Do the charges −1, −1 and 3/2 bind at masses 1, 0.8 and 1/2?

In the 3D continuum (ħ = 1), three particles with masses 1, 0.8 and 1/2 and charges −1, −1 and 3/2 have
H = p₁²/2 + 5p₂²/8 + p₃² + 1/r₁₂ − 3/(2r₁₃) − 3/(2r₂₃).
E is the bottom of the spectrum at zero total momentum.

Final and intermediate bounds are rounded outwards (lower ones down, upper ones up), with their coefficients rounded in the safe direction. Percentages come from the printed numbers.

1. The threshold. The atom 13 has reduced mass 1/3 and energy −3/8 and the atom 23 has reduced mass 4/13 and energy −9/26, so binding means E < −3/8. Far away, particle 2 feels −1/(2r), which guarantees some binding but not how much.

2. One exponential. Any state's mean energy bounds E from above. Put r₁₂ = x + y, r₁₃ = x + z, r₂₃ = y + z, with volume r₁₂r₁₃r₂₃ dx dy dz. For the weight exp(−αx − βy − γz), let Π = αβγ. In units of 1/Π³, the overlap (the integral of 1) is 2(α + β + γ)(αβ + αγ + βγ) − 4Π, and the integral of 1/r₁₂ is 2α²β² + (α + β + γ)Π. By parts, ψ = e^(−F) has ⟨p²⟩ = ⟨∇²F⟩/2. Between two exponentials with exponents a, b and a′, b′ at a particle, its p² gives (a + b)(a′ + b′) − (ab′ + a′b)(1 − cos θ), with θ the angle there, and the integral of 1 − cos θ₁ is 4α²(β + γ). Take ψ = exp(−r₁₂/2 − 9r₁₃/2 − 7r₂₃/2).
ψ² has (α, β, γ) = (10, 8, 16), Π = 1280 and overlap 2·34·368 − 4·1280 = 19904. 1/r₁₂ gives 2·80² + 43520 = 56320, 1/r₁₃ gives 2·160² + 43520 = 94720 and 1/r₂₃ gives 2·128² + 43520 = 76288.
Then p₁² gives (1/2)·56320 + (9/2)·94720 = 454400, p₂² gives (1/2)·56320 + (7/2)·76288 = 295168 and p₃² gives (9/2)·94720 + (7/2)·76288 = 693248. The kinetic energy is (1/2)·454400 + (5/8)·295168 + 693248 = 1104928 and the net attraction is −56320 + (3/2)·94720 + (3/2)·76288 = 200192.
Multiplying the exponents by λ gives ⟨H⟩ ≤ 55.5129λ² − 10.0578λ. At λ ≈ 0.09059, E ≤ −10.0578²/(4·55.5129) ≤ −0.45556. That is 21.5% below −3/8.

3. Two exponentials. Take ψ = φ + 2χ/3, with φ = exp(−r₁₂ − 8r₁₃ − 3r₂₃) and χ = exp(−r₁₂ − 3r₁₃ − 8r₂₃).
φ² has (α, β, γ) = (18, 8, 22), Π = 3168 and overlap 2·48·716 − 4·3168 = 56064. 1/r₁₂ gives 2·144² + 152064 = 193536, 1/r₁₃ gives 2·396² + 152064 = 465696 and 1/r₂₃ gives 2·176² + 152064 = 214016.
Then p₁² gives 193536 + 8·465696 = 3919104, p₂² gives 193536 + 3·214016 = 835584 and p₃² gives 8·465696 + 3·214016 = 4367616. The kinetic energy is (1/2)·3919104 + (5/8)·835584 + 4367616 = 6849408 and the net attraction is −193536 + (3/2)·465696 + (3/2)·214016 = 826032.
φχ has (α, β, γ) = (13, 13, 22), Π = 3718 and overlap 2·48·741 − 4·3718 = 56264. 1/r₁₂ gives 2·169² + 178464 = 235586, 1/r₁₃ gives 2·286² + 178464 = 342056 and 1/r₂₃ gives 2·286² + 178464 = 342056. The three 1 − cos θ give 23660, 23660 and 50336.
Then p₁² gives 36·56264 − 11·23660 = 1765244, p₂² gives 36·56264 − 11·23660 = 1765244 and p₃² gives 121·56264 − 73·50336 = 3133416. The kinetic energy is (1/2)·1765244 + (5/8)·1765244 + 3133416 = 10238631/2 and the net attraction is −235586 + (3/2)·342056 + (3/2)·342056 = 790582.
χ² has (α, β, γ) = (8, 18, 22), Π = 3168 and overlap 2·48·716 − 4·3168 = 56064. 1/r₁₂ gives 2·144² + 152064 = 193536, 1/r₁₃ gives 2·176² + 152064 = 214016 and 1/r₂₃ gives 2·396² + 152064 = 465696.
Then p₁² gives 193536 + 3·214016 = 835584, p₂² gives 193536 + 8·465696 = 3919104 and p₃² gives 3·214016 + 8·465696 = 4367616. The kinetic energy is (1/2)·835584 + (5/8)·3919104 + 4367616 = 7234848 and the net attraction is −193536 + (3/2)·214016 + (3/2)·465696 = 826032.
Relative to φ², the other two have the weights (4/3)·(144/169)³ ≈ 0.8248331 and (4/9)·1³ = 4/9. The sums are about 127390 for the norm, 14287500 for the kinetic energy and 1845260 for the attraction.
Multiplying the exponents by λ gives ⟨H⟩ ≤ 112.156λ² − 14.4851λ. At λ ≈ 0.06458, E ≤ −14.4851²/(4·112.156) ≤ −0.46769.

Result: E ≤ −0.46769. The system is bound by at least 0.46769 − 3/8 = 0.09269, or about 24.7% of the atom's binding energy. A large basis gives −0.47954 (uncertified), so the proof finds about 89% of the binding.
Step 3's state has ⟨1/r₁₂⟩ ≤ 0.241, ⟨1/r₁₃⟩ ≈ 0.427 and ⟨1/r₂₃⟩ ≈ 0.356. So it stays below −3/8 while the coefficient of 1/r₁₂ is under 1 + 0.09269/0.241 ≥ 1.38.

Second case. Three particles with masses 1, 0.8 and 1/2 and charges −1, −0.95 and 3/2 have
H = p₁²/2 + 5p₂²/8 + p₃² + 0.95/r₁₂ − 3/(2r₁₃) − 1.425/r₂₃.

1. The threshold. The atom 13 has reduced mass 1/3 and energy −3/8 and the atom 23 has reduced mass 4/13 and energy −3249/10400, so binding means E < −3/8. Far away, particle 2 feels −0.475/r, which guarantees some binding but not how much.

2. One exponential. Take ψ = exp(−r₁₂/2 − 4r₁₃ − 5r₂₃/2).
ψ² has (α, β, γ) = (9, 6, 13), Π = 702 and overlap 2·28·249 − 4·702 = 11136. 1/r₁₂ gives 2·54² + 19656 = 25488, 1/r₁₃ gives 2·117² + 19656 = 47034 and 1/r₂₃ gives 2·78² + 19656 = 31824.
Then p₁² gives (1/2)·25488 + 4·47034 = 200880, p₂² gives (1/2)·25488 + (5/2)·31824 = 92304 and p₃² gives 4·47034 + (5/2)·31824 = 267696. The kinetic energy is (1/2)·200880 + (5/8)·92304 + 267696 = 425826 and the net attraction is −0.95·25488 + (3/2)·47034 + 1.425·31824 = 91686.6.
Multiplying the exponents by λ gives ⟨H⟩ ≤ 38.2387λ² − 8.23335λ. At λ ≈ 0.1077, E ≤ −8.23335²/(4·38.2387) ≤ −0.44319. That is 18.2% below −3/8.

3. Two exponentials. Take ψ = φ + 0.9χ, with φ = exp(−r₁₂ − 7r₁₃ − 2r₂₃) and χ = exp(−4r₁₃ − 7r₂₃).
φ² has (α, β, γ) = (16, 6, 18), Π = 1728 and overlap 2·40·492 − 4·1728 = 32448. 1/r₁₂ gives 2·96² + 69120 = 87552, 1/r₁₃ gives 2·288² + 69120 = 235008 and 1/r₂₃ gives 2·108² + 69120 = 92448.
Then p₁² gives 87552 + 7·235008 = 1732608, p₂² gives 87552 + 2·92448 = 272448 and p₃² gives 7·235008 + 2·92448 = 1829952. The kinetic energy is (1/2)·1732608 + (5/8)·272448 + 1829952 = 2866536 and the net attraction is −0.95·87552 + (3/2)·235008 + 1.425·92448 = 401076.
φχ has (α, β, γ) = (12, 10, 20), Π = 2400 and overlap 2·42·560 − 4·2400 = 37440. 1/r₁₂ gives 2·120² + 100800 = 129600, 1/r₁₃ gives 2·240² + 100800 = 216000 and 1/r₂₃ gives 2·200² + 100800 = 180800. The three 1 − cos θ give 17280, 12800 and 35200.
Then p₁² gives 32·37440 − 4·17280 = 1128960, p₂² gives 21·37440 − 7·12800 = 696640 and p₃² gives 99·37440 − 57·35200 = 1700160. The kinetic energy is (1/2)·1128960 + (5/8)·696640 + 1700160 = 2700040 and the net attraction is −0.95·129600 + (3/2)·216000 + 1.425·180800 = 458520.
χ² has (α, β, γ) = (8, 14, 22), Π = 2464 and overlap 2·44·596 − 4·2464 = 42592. 1/r₁₂ gives 2·112² + 108416 = 133504, 1/r₁₃ gives 2·176² + 108416 = 170368 and 1/r₂₃ gives 2·308² + 108416 = 298144.
Then p₁² gives 4·170368 = 681472, p₂² gives 7·298144 = 2087008 and p₃² gives 4·170368 + 7·298144 = 2768480. The kinetic energy is (1/2)·681472 + (5/8)·2087008 + 2768480 = 4413596 and the net attraction is −0.95·133504 + (3/2)·170368 + 1.425·298144 = 553578.4.
Relative to φ², the other two have the weights 1.8·(18/25)³ = 0.6718464 and 0.81·(54/77)³ ≈ 0.2793792. The sums are about 69501.25 for the norm, 5913615 for the kinetic energy and 863789.3 for the attraction.
Multiplying the exponents by λ gives ⟨H⟩ ≤ 85.0865λ² − 12.4283λ. At λ ≈ 0.07303, E ≤ −12.4283²/(4·85.0865) ≤ −0.45384.

Result: E ≤ −0.45384. The system is bound by at least 0.45384 − 3/8 = 0.07884, or about 21.0% of the atom's binding energy. A large basis gives −0.46471 (uncertified), so the proof finds about 88% of the binding.
Step 3's state has ⟨1/r₁₂⟩ ≤ 0.223, ⟨1/r₁₃⟩ ≈ 0.449 and ⟨1/r₂₃⟩ ≈ 0.312. So it stays below −3/8 while the coefficient of 1/r₁₂ is under 0.95 + 0.07884/0.223 ≥ 1.30.